A quantum dot of 24 unit cubes in four layers

Layer 1:
· · · · ·
· · · · ·
· A B · ·
· · · · ·

Layer 2:
· · · C ·
· D · E ·
· F G H ·
I J · · ·

Layer 3:
· · · K L
· M N O ·
· P Q R ·
· S T · ·

Layer 4:
· · · · ·
· U V · ·
· · W · ·
· · X · ·

Layers are stacked along z, with x to the right and y up the page. Bound the lowest eigenvalue λ of the continuum −∇² in the union of A to X, with ψ = 0 on its surface. Which shared faces matter most to the lower bound?

Bounds are rounded outwards (lower ones down, upper ones up). Gaps and losses come from the printed bounds.

Enlarging the dot lowers λ, so the enclosing 5×4×4 box gives λ ≥ π²(1/25 + 1/16 + 1/16) ≥ 1.628. The ball of the same volume 24, with a radius just under 1.7895, lies lower too (Faber–Krahn), so λ ≥ π²/1.7895² ≥ 3.082. Along a wall-to-wall chord of length ℓ, the kinetic energy is at least π²/ℓ² per unit probability. Summed over the axis-parallel chords through a point, 1/ℓ² is 1/16 + 1/9 + 1/9 = 41/144 in Q; 1/9 + 1/9 + 1/9 = 1/3 in F, M and P; 1/9 + 1/9 + 1/4 = 17/36 in H, N, O and R; 1/9 + 1/4 + 1/4 = 11/18 in J, K, S, T and V; 1/16 + 1/9 + 1 = 169/144 in G and W; 1/9 + 1/9 + 1 = 11/9 in D; and no less in A, B, C, E, I, L, U and X. So λ ≥ 41π²/144 ≥ 2.810.

A plane section, which costs at least its own lowest level (certified separately), can replace two of the chords. Each cube then pays for its section and for the chord normal to it.

normal | sections and their lower bounds | a cheapest cube | λ ≥
x | ADFJMPSU 3.20; BGNQTVWX 3.26; CEHKOR 3.56; I, L 19.73 | F: 3.20 + π²/9 | 4.29
y | ABFGHPQRW 2.57; DEMNOUV 4.45; IJSTX 8.12; CKL 9.58 | F: 2.57 + π²/9 | 3.66
z | KLMNOPQRST 2.68; CDEFGHIJ 7.59; UVWX 9.35; AB 12.33 | Q: 2.68 + π²/16 | 3.29

The inscribed 2×1×3 box ABFGPQ gives λ ≤ 49π²/36 ≤ 13.44. A better trial state mixes the normalized ground states of four boxes, each extended by zero: u₁ on DFJMPS (1×3×2, level 13.44), u₂ on FGHPQR (3×1×2, level 13.44), u₃ on MNPQST (2×3×1, level 13.44) and u₄ on NQTVWX (1×3×2, level 13.44). Where they overlap, (∫uᵢuⱼ, ∫∇uᵢ·∇uⱼ) is (0.256, 1.20) for u₁u₂; (0.360, 2.18) for u₁u₃ and u₃u₄; (0.348, 1.63) for u₂u₃; (0.163, −0.0447) for u₂u₄. These are rounded to the safe side, and ψ = 7u₁ + 10u₂ + 10u₃ + 8u₄ has ∫ψ² ≥ 552.52 and ∫|∇ψ|² ≤ 5347.568, so λ ≤ 9.679.

Hersch's method gives each shared face its own number p, and adds p∫ψ² over that face to the energy on one side and −p∫ψ² on the other, which changes nothing in total. Each cube then separates into intervals with these Robin coefficients at their ends (∞ at walls), and λ is at least the lowest cube's level. The table gives each interval's two coefficients and its ground state, with rounded constants and coordinates measured within the cube, and adds up the exact levels, each rounded down.

cube | x ends: ground state | y | z | level ≥
A | (∞, 0.7): sin(1.92x) | (∞, ∞): sin(πy) | (∞, −2.7): sinh(2.67z) | 3.68 + 9.86 − 7.16 = 6.38
B | (−0.7, ∞): sin(0.921(1−x)) | (∞, ∞): sin(πy) | (∞, −2.2): sinh(2.14z) | 0.84 + 9.86 − 4.58 = 6.12
C | (∞, ∞): sin(πx) | (−1.6, ∞): sinh(1.43(1−y)) | (∞, −1.5): sinh(1.29z) | 9.86 − 2.04 − 1.66 = 6.16
D | (∞, ∞): sin(πx) | (−1.7, ∞): sinh(1.55(1−y)) | (∞, −1.4): sinh(1.14z) | 9.86 − 2.42 − 1.31 = 6.13
E | (∞, ∞): sin(πx) | (−1.1, 1.6): sinh(1.04(1−y) + 0.78) | (∞, −1.7): sinh(1.55z) | 9.86 − 1.10 − 2.42 = 6.34
F | (∞, 0.9): sin(1.99x) | (1.3, 1.7): cos(1.54y − 0.70) | (2.7, −0.8): sinh(0.400z + 0.15) | 3.97 + 2.36 − 0.16 = 6.17
G | (−0.9, 0.1): cosh(1.09(1−x) + 0.092) | (∞, ∞): sin(πy) | (2.2, −1.6): sinh(1.58z + 0.90) | −1.19 + 9.86 − 2.49 = 6.18
H | (−0.1, ∞): sin(1.50(1−x)) | (∞, 1.1): sin(2.06y) | (∞, −1.1): sinh(0.553z) | 2.26 + 4.24 − 0.31 = 6.19
I | (∞, −3.6): sinh(3.59x) | (∞, ∞): sin(πy) | (∞, ∞): sin(πz) | −12.93 + 9.86 + 9.86 = 6.79
J | (3.6, ∞): sin(2.53(1−x)) | (∞, −1.3): sinh(0.978y) | (∞, −0.7): sin(0.921z) | 6.39 − 0.96 + 0.84 = 6.27
K | (∞, 3.6): sin(2.53x) | (−2.2, ∞): sinh(2.14(1−y)) | (1.5, ∞): sin(2.17(1−z)) | 6.39 − 4.58 + 4.72 = 6.53
L | (−3.6, ∞): sinh(3.59(1−x)) | (∞, ∞): sin(πy) | (∞, ∞): sin(πz) | −12.93 + 9.86 + 9.86 = 6.79
M | (∞, −0.1): sin(1.50x) | (−0.4, ∞): sin(1.26(1−y)) | (1.4, 1.5): cos(1.52z − 0.74) | 2.26 + 1.59 + 2.31 = 6.16
N | (0.1, 0.6): cos(0.782x − 0.13) | (−0.7, ∞): sin(0.921(1−y)) | (∞, 1.5): sin(2.17z) | 0.61 + 0.84 + 4.72 = 6.17
O | (−0.6, ∞): sin(1.05(1−x)) | (−0.6, 2.2): sin(0.426(1−y) + 0.19) | (1.7, ∞): sin(2.22(1−z)) | 1.10 + 0.18 + 4.94 = 6.22
P | (∞, −0.5): sin(1.17x) | (0.8, 0.4): cos(1.03y − 0.66) | (0.8, ∞): sin(1.96(1−z)) | 1.35 + 1.06 + 3.83 = 6.24
Q | (0.5, 1.5): cos(1.25x − 0.38) | (1.6, 0.7): cos(1.35y − 0.87) | (1.6, 2): cos(1.65z − 0.77) | 1.57 + 1.81 + 2.72 = 6.10
R | (−1.5, ∞): sinh(1.29(1−x)) | (∞, 0.6): sin(1.88y) | (1.1, ∞): sin(2.06(1−z)) | −1.66 + 3.53 + 4.24 = 6.11
S | (∞, −0.2): sin(1.43x) | (∞, −0.8): sin(0.759y) | (0.7, ∞): sin(1.92(1−z)) | 2.05 + 0.57 + 3.68 = 6.30
T | (0.2, ∞): sin(1.69(1−x)) | (∞, −1.6): sinh(1.43y) | (∞, 2.2): sin(2.33z) | 2.85 − 2.04 + 5.41 = 6.22
U | (∞, −1.6): sinh(1.43x) | (∞, ∞): sin(πy) | (−1.5, ∞): sinh(1.29(1−z)) | −2.04 + 9.86 − 1.66 = 6.16
V | (1.6, ∞): sin(2.20(1−x)) | (0.4, ∞): sin(1.79(1−y)) | (−1.5, ∞): sinh(1.29(1−z)) | 4.83 + 3.20 − 1.66 = 6.37
W | (∞, ∞): sin(πx) | (0.7, −0.4): sin(0.135y + 0.19) | (−2, ∞): sinh(1.92(1−z)) | 9.86 + 0.01 − 3.67 = 6.20
X | (∞, ∞): sin(πx) | (∞, −0.7): sin(0.921y) | (−2.2, ∞): sinh(2.14(1−z)) | 9.86 + 0.84 − 4.58 = 6.12

Hence λ ≥ 6.10, set by Q, which beats the planes' 4.29. Subdividing tightens this. Each row below uses the optimal p on its grid for the lower bound, and Rayleigh–Ritz with piecewise triquadratic functions for the upper one. Graded parts grow as 1:3:5 from both ends.

parts per side | numbers p | functions | lower | upper | gap/upper | time
1 | 36 | 73 | 6.19 | 7.72 | 20% | 20 ms
2 equal | 432 | 1011 | 6.57 | 7.52 | 13% | 90 ms
4 equal | 4032 | 10087 | 6.94 | 7.42 | 6.5% | 1.3 s
4 graded | 4032 | 10087 | 7.06 | 7.39 | 4.5% | 1.4 s
6 graded | 14256 | 36443 | 7.20 | 7.37 | 2.3% | 14 s

The undivided cubes give 6.191 with optimal p. Here one face at a time is held at p = 0, a plain Neumann cut, and the others are re-optimized.

face | size of its best p | λ ≥ | loss
Q–W | 2.01 | 5.652 | 0.539
G–Q | 1.60 | 5.728 | 0.463
Q–T | 1.65 | 5.802 | 0.389
Q–R | 1.51 | 5.844 | 0.347
N–V | 1.55 | 5.938 | 0.253
N–Q | 0.73 | 6.013 | 0.178
T–X | 2.19 | 6.061 | 0.130
F–P | 0.81 | 6.067 | 0.124
D–F | 1.73 | 6.073 | 0.118
P–Q | 0.52 | 6.084 | 0.107
I–J | 3.69 | 6.091 | 0.100
F–G | 0.90 | 6.093 | 0.098
F–J | 1.29 | 6.099 | 0.092
A–F | 2.73 | 6.108 | 0.083

No other face costs more than the last row. The largest p, 3.69 at I–J (tied with one other), isn't the most needed: its two cubes hold 1.0% of the best trial state, and those of Q–W hold 35%.